A particle in an octomino

· · A · ·
· · B · ·
· · C · ·
D E F G H

A to H are unit squares. Bound the lowest eigenvalue λ of the continuum −∇² in the lettered region, with ψ = 0 on its walls. How much does λ rise when one square is removed?

Bounds, including those on each rise, are rounded outwards (lower ones down, upper ones up). Gaps and rises come from the printed bounds.

Enlarging the region lowers λ, so the enclosing 5×4 box gives λ ≥ π²(1/25 + 1/16) ≥ 1.011. Rounding it into a disc of the same area 8 also lowers it (Faber–Krahn), so λ ≥ 2.4048²π/8 ≥ 2.271. Along a wall-to-wall chord of length ℓ, the kinetic energy is at least π²/ℓ² per unit probability. Summed over the axis-parallel chords through a point, 1/ℓ² is 1/25 + 1/16 = 41/400 in F; 1/25 + 1 = 26/25 in D, E, G and H; 1/16 + 1 = 17/16 in A, B and C. So λ ≥ 41π²/400 ≥ 1.011.

The inscribed 5×1 rectangle DEFGH gives λ ≤ 26π²/25 ≤ 10.27. A better trial state mixes the normalized ground states of two rectangles, each extended by zero: u₁ on DEFGH (5×1, level 10.27) and u₂ on ABCF (1×4, level 10.49). Where they overlap, (∫uᵢuⱼ, ∫∇uᵢ·∇uⱼ) is (0.135, 0.138) for u₁u₂. These are rounded to the safe side, and ψ = 10u₁ + 9u₂ has ∫ψ² ≥ 205.3 and ∫|∇ψ|² ≤ 1901.53, so λ ≤ 9.263.

Hersch's method gives each shared edge its own number p, and adds p∫ψ² over that edge to the energy on one side and −p∫ψ² on the other, which changes nothing in total. Each square then separates into intervals with these Robin coefficients at their ends (∞ at walls), and λ is at least the lowest square's level. The table gives each interval's two coefficients and its ground state, with rounded constants and coordinates measured within the square, and adds up the exact levels, each rounded down.

square | x ends: ground state | y ends: ground state | level ≥
A | (∞, ∞): sin(πx) | (−1.7, ∞): sinh(1.55(1−y)) | 9.86 − 2.42 = 7.44
B | (∞, ∞): sin(πx) | (−1.6, 1.7): sinh(1.60(1−y) + 1.7) | 9.86 − 2.55 = 7.31
C | (∞, ∞): sin(πx) | (−1.6, 1.6): exp(−1.6y) | 9.86 − 2.56 = 7.30
D | (∞, −1.7): sinh(1.55x) | (∞, ∞): sin(πy) | −2.42 + 9.86 = 7.44
E | (1.7, −1.6): sinh(1.60x + 1.7) | (∞, ∞): sin(πy) | −2.55 + 9.86 = 7.31
F | (1.6, 1.6): cos(1.58x − 0.79) | (∞, 1.6): sin(2.20y) | 2.50 + 4.83 = 7.33
G | (−1.6, 1.7): sinh(1.60(1−x) + 1.7) | (∞, ∞): sin(πy) | −2.55 + 9.86 = 7.31
H | (−1.7, ∞): sinh(1.55(1−x)) | (∞, ∞): sin(πy) | −2.42 + 9.86 = 7.44

Hence λ ≥ 7.30, set by C. Subdividing tightens this. Each row below uses the optimal p on its grid for the lower bound, and Rayleigh–Ritz with piecewise biquadratic functions for the upper one. Graded parts grow as 1:3:5:… from both ends.

parts per side | numbers p | functions | lower | upper | gap/upper | time
1 | 7 | 15 | 7.33 | 8.19 | 11% | 7 ms
2 equal | 46 | 93 | 7.43 | 8.07 | 7.9% | 10 ms
4 equal | 220 | 441 | 7.67 | 7.99 | 4.0% | 30 ms
8 equal | 952 | 1905 | 7.82 | 7.97 | 1.9% | 90 ms
8 graded | 952 | 1905 | 7.885 | 7.949 | 0.81% | 90 ms
16 graded | 3952 | 7905 | 7.927 | 7.947 | 0.25% | 0.4 s

The certificate's 7.30 closes 89% of the gap between Faber–Krahn's 2.271 and the upper bound 7.947.

Removing a square can only raise λ. The same method encloses the new level, here for five of the squares, favouring the well-occupied ones, beside the (uncertified) probability that each held before. Rises are measured from [7.927, 7.947].

removed | probability | lower | upper | rise
A | <0.1% | 7.920 | 7.953 | at most 0.33%
B, which cuts off A | 1.0% | 8.009 | 8.041 | 0.78% to 1.5%
C, which cuts off AB | 17% | 10.26 | 10.27 | 29% to 30%
E, which cuts off D | 10% | 9.181 | 9.206 | 15% to 17%
F, which cuts off DE and GH | 60% | 10.96 | 10.97 | 37% to 39%